The low levels of Li₄H¹²⁺ as a piece of the square lattice

Nuclei 1–5, of charges 3, 3, 1, 3, 3, are fixed in the xy plane at (0,1), (1,0), (1,1), (1,2) and (2,1), in units of 0.6. An electron in ℝ³, at distances r₁, …, r₅ from them, has H = −½Δ − 3/r₁ − 3/r₂ − 1/r₃ − 3/r₄ − 3/r₅ in atomic units. Which levels lie below −6.48, and in what order?

Bounds are rounded outwards (lower ones down, upper ones up). Gaps come from the printed bounds.

The point group D₄h makes the sites within {1,2,4,5} equivalent. Its 10 symmetry sectors are named here by a function that belongs to each, about the centroid, (s) being the invariant one and φ the azimuth; (x,y) and (xz) are 2-fold. The second level of (s) is called 2(s). One s orbital on each of the 5 sites spans 2×(s), (x,y) and (x²−y²), and the 15 p orbitals span (s), 3×(x,y), 2×(z), (xy), (xz), (x²−y²), (z(x²−y²)) and (sin 4φ).

The table gives the distances Rᵢⱼ and, from their unrounded values, the potential of the other charges Zⱼ and ⟨H⟩ (rounded up) in each nucleus's own 1s orbital.
site | to 1 | to 2 | to 3 | to 4 | to 5 | Σ Zⱼ/Rᵢⱼ | 1s energy
1 | 0 | 0.849 | 0.6 | 0.849 | 1.2 | 11.2 | −15.4
3 | 0.6 | 0.6 | 0 | 0.6 | 0.6 | 20.0 | −10.8

By Birman–Schwinger, the levels below −(3.6)²/2 are as many as the eigenvalues above 3.6 of Σ ZᵢPᵢₙ/n, where Zᵢ is site i's charge and Pᵢₙ projects on its shell n of Sturmians (hydrogen orbitals with exponent 3.6) in the inner product of −½Δ + 6.48. Past shell N, replacing 1/n by 0 can only lower that count, and by 1/(N+1) only raise it. The larger count is finite once 13/(N+1) < 3.6, from N = 3 on. Interval arithmetic gives these numbers of levels in each sector, and of states in all:
N | (s) | (x,y) | (z) | (xy) | (xz) | (x²−y²) | others | states | time
2 | ≥1 | ≥1 | ≥0 | ≥0 | ≥0 | ≥0 | ≥0 | ≥3 | 10 ms
3 | 1–5 | 1–4 | 1–2 | 0–2 | 0–1 | 0–2 | 0–1 | 4–22 | 40 ms
4 | 3 | 1–3 | 1 | 1 | 1 | 1–2 | 0 | 10–15 | 40 ms
6 | 3 | 2 | 1 | 1 | 1 | 1 | 0 | 12 | 60 ms
So exactly 12 states, not counting spin, lie below −6.48.

Moving the exponent from 3.6 until a count changes encloses each level E.
level | N=4 (0.1 s) | N=8 (0.2 s) | N=16 (4.2 s) | functions | last gap/(−E)
1(s) | [−18.76, −17.98] | [−18.53, −18.41] | [−18.491, −18.475] | 584 | 0.09%
2(s) | [−10.1, −8.4] | [−9.629, −9.559] | [−9.6083, −9.6003] | 584 | 0.08%
3(s) | [−8.39, −6.74] | [−7.82, −7.68] | [−7.770, −7.752] | 584 | 0.2%
1(x,y) | [−15.5, −13.4] | [−14.88, −14.67] | [−14.811, −14.779] | 1020 | 0.2%
2(x,y) | [−7.79, −5.40] | [−7.13, −7.01] | [−7.087, −7.071] | 1020 | 0.2%
1(z) | [−10.95, −10.48] | [−10.880, −10.866] | [−10.87710, −10.87627] | 492 | 0.008%
1(xy) | [−8.87, −7.00] | [−8.650, −8.617] | [−8.6419, −8.6393] | 472 | 0.03%
1(xz) | [−7.94, −6.63] | [−7.764, −7.735] | [−7.7576, −7.7560] | 848 | 0.02%
1(x²−y²) | [−13.0, −8.6] | [−11.91, −11.54] | [−11.781, −11.720] | 544 | 0.5%
Of 32 pairs of levels in different sectors, these columns order 22, 31 and 31. N = 16 proves 1(s) < 1(x,y) < 1(x²−y²) < 1(z) < 2(s) < 1(xy) < (3(s), 1(xz), overlapping) < 2(x,y).

The counts are also what Lehmann's method needs. If (H−λ)(H+6.48) is negative on the span of m independent trial functions of a sector, the top m of its counted levels lie above λ. With Ritz's upper bounds, even-tempered s, p, d and f Gaussians of that symmetry give
1(s) in [−18.48450, −18.48439], 2(s) in [−9.60552, −9.60513] and 3(s) in [−7.7642, −7.7624] (118 functions, 5.8 s);
1(xz) in [−7.7594, −7.7570] (54 functions, 6.8 s).
Taking the better of each pair of bounds, 1(s) < 1(x,y) < 1(x²−y²) < 1(z) < 2(s) < 1(xy) < 3(s) < 1(xz) < 2(x,y).

The first excitation, to 1(x,y), costs between 3.67 and 3.71.

With all lengths times 2, N = 16 gives 1(s) in [−10.929, −10.871], 1(x,y) in [−10.243, −10.145], 1(x²−y²) in [−9.82, −9.68], 1(z) in [−7.0986, −7.0971], 2(s) in [−8.022, −7.948], 1(xy) in [−6.5129, −6.5089], 3(s) in [−5.642, −5.611], 1(xz) in [−5.8700, −5.8663] and 2(x,y) in [−6.099, −6.035]. So on the way 1(z) crosses 2(s), 3(s) crosses 1(xz), 3(s) crosses 2(x,y) and 1(xz) crosses 2(x,y).